Rabi model: which of two sectors lies lower

A doublet (σz = ±1, σ₊ = σ₋† = |↑⟩⟨↓|) couples to an untruncated oscillator a. In units of a's quantum,
H = a†a + σz + 1.5(a + a†)(σ₊ + σ₋).
E₁ is the lowest energy among the states that H connects to |0,↓⟩ (no quanta), and E₂ the same for |0,↑⟩. Enclose E₂ − E₁.

Bounds, which may include a small safety margin, are rounded outwards (lower ones down, upper ones up), and pivots are rounded down. Gaps come from the printed numbers.

First sector. aσ₊ annihilates |0,↓⟩, and a†σ₊ and a†σ₋ alternately generate |0,↓⟩, |1,↑⟩, |2,↓⟩, |3,↑⟩, |4,↓⟩, …. In this chain d(n) = ⟨n|H|n⟩ and β(n) = ⟨n−1|H|n⟩², counting sites from 0.
|2j,↓⟩: d(2j) = 2j − 1, β(2j) = 2.25(2j).
|2j+1,↑⟩: d(2j+1) = (2j+1) + 1 = 2j + 2, β(2j+1) = 2.25(2j+1).
Thus d = −1, 2, 1, 4, 3, 6, 5, 8, … and β = 0, 2.25, 4.5, 6.75, 9, 11.25, 13.5, 15.75, ….

Second sector. aσ₋ annihilates |0,↑⟩, and a†σ₋ and a†σ₊ alternately generate |0,↑⟩, |1,↓⟩, |2,↑⟩, |3,↓⟩, |4,↑⟩, ….
|2j,↑⟩: d(2j) = 2j + 1, β(2j) = 2.25(2j).
|2j+1,↓⟩: d(2j+1) = (2j+1) − 1 = 2j, β(2j+1) = 2.25(2j+1).
Thus d = 1, 0, 3, 2, 5, 4, 7, 6, … and β = 0, 2.25, 4.5, 6.75, 9, 11.25, 13.5, 15.75, ….

In the first sector, ψ = (82, −76, 100, −68, 59, −33, 23, −11, 6, −3, 1) has Σψ² = 32390 and Σdψ² = −6724 + 11552 + 10000 + 18496 + 10443 + 6534 + 2645 + 968 + 252 + 90 + 9 = 54265, and the links subtract 2(6232√2.25 + 7600√4.5 + 6800√6.75 + 4012√9 + 1947√11.25 + 759√13.5 + 253√15.75 + 66√18 + 18√20.25 + 3√22.5) ≥ 131742, so ⟨H⟩ ≤ (54265 − 131742)/32390 ≤ −2.392. For any weight q > 0, a link can lower the energy by at most qψ(n)² + (β/q)ψ(n−1)², by a completed square. So H ≥ diag R, with R(n) = d(n) − q(n) − β(n+1)/q(n+1) and q(0) = 0. In the second sector, q(2j) = 0.75(2j) and q(2j+1) = 0.75(2j+1) give
R(2j) = 2j + 1 − 0.75(2j) − 3 = 0.5j − 2,
R(2j+1) = 2j − 0.75(2j+1) − 3 = 0.5j − 3.75.
Beyond site 10, R(n) ≥ R(11) = −1.25 ≥ x = −2.365, so there the pivots of H − x, eliminated inwards by p(n) = d(n) − x − β(n+1)/p(n+1), are at least q(n). From q(11) = 8.25, rounding down:
p(10): 13.365 − 24.75/8.25 → 10.365
p(9): 10.365 − 22.5/10.365 → 8.194
p(8): 11.365 − 20.25/8.194 → 8.893
p(7): 8.365 − 18/8.893 → 6.34
p(6): 9.365 − 15.75/6.34 → 6.88
p(5): 6.365 − 13.5/6.88 → 4.402
p(4): 7.365 − 11.25/4.402 → 4.809
p(3): 4.365 − 9/4.809 → 2.493
p(2): 5.365 − 6.75/2.493 → 2.657
p(1): 2.365 − 4.5/2.657 → 0.671
p(0): 3.365 − 2.25/0.671 → 0.011
All are positive, so E₂ ≥ −2.365 > −2.392 ≥ E₁.

Conversely, for E₂, ψ = (22, −50, 40, −42, 26, −20, 11, −7, 3, −2, 1) has Σψ² = 7608 and Σdψ² = 484 + 4800 + 3528 + 3380 + 1600 + 847 + 294 + 81 + 32 + 11 = 15057, and the links subtract 2(1100√2.25 + 2000√4.5 + 1680√6.75 + 1092√9 + 520√11.25 + 220√13.5 + 77√15.75 + 21√18 + 6√20.25 + 2√22.5) ≥ 33034, so ⟨H⟩ ≤ (15057 − 33034)/7608 ≤ −2.362. For E₁, q(2j) = 0.75(2j) and q(2j+1) = 0.9(2j+1) give
R(2j) = 2j − 1 − 0.75(2j) − 2.5 = 0.5j − 3.5,
R(2j+1) = 2j + 2 − 0.9(2j+1) − 3 = 0.2j − 1.9.
Beyond site 10, R(n) ≥ R(11) = −0.9 ≥ x = −2.394, and from q(11) = 9.9:
p(10): 11.394 − 24.75/9.9 → 8.894
p(9): 12.394 − 22.5/8.894 → 9.864
p(8): 9.394 − 20.25/9.864 → 7.341
p(7): 10.394 − 18/7.341 → 7.942
p(6): 7.394 − 15.75/7.942 → 5.41
p(5): 8.394 − 13.5/5.41 → 5.898
p(4): 5.394 − 11.25/5.898 → 3.486
p(3): 6.394 − 9/3.486 → 3.812
p(2): 3.394 − 6.75/3.812 → 1.623
p(1): 4.394 − 4.5/1.623 → 1.621
p(0): 1.394 − 2.25/1.621 → 0.005
Hence 0.027 ≤ E₂ − E₁ ≤ −2.362 + 2.394 = 0.032.

With more digits, and the two gaps' sum relative to the splitting of about 0.0287:
last site kept | E₁ | E₂ | both gaps/splitting | decided | time
1 | [−3.00, −1.62] | [−3.51, −1.08] | 133 | no | 7 ms
3 | [−2.50, −2.14] | [−2.80, −2.05] | 39 | no | 7 ms
6 | [−2.4022, −2.3727] | [−2.3726, −2.3405] | 2.1 | yes | 9 ms
9 | [−2.39262, −2.39196] | [−2.3642, −2.3631] | 0.061 | yes | 8 ms
13 | [−2.39244091, −2.39243993] | [−2.3637632, −2.3637616] | 9.0e-5 | yes | 10 ms
So 0.0286767 ≤ E₂ − E₁ ≤ 0.0286794 from the last row, against 1 without the coupling. The last row's upper states have ⟨a†a⟩ ≈ 1.96 and ⟨σz⟩ ≈ −0.278, against ⟨a†a⟩ ≈ 2.20 and ⟨σz⟩ ≈ −0.236 (uncertified).

With the couplings scaled by λ:
λ | E₂ − E₁
0.25 | [0.838, 0.839]
0.5 | [0.506, 0.507]
0.75 | [0.183, 0.184]
1 | [0.0286, 0.0287]
1.25 | [0.00219, 0.00220]
1.5 | [0.0000952, 0.0000953]
2 | [0.0000000333, 0.0000000346]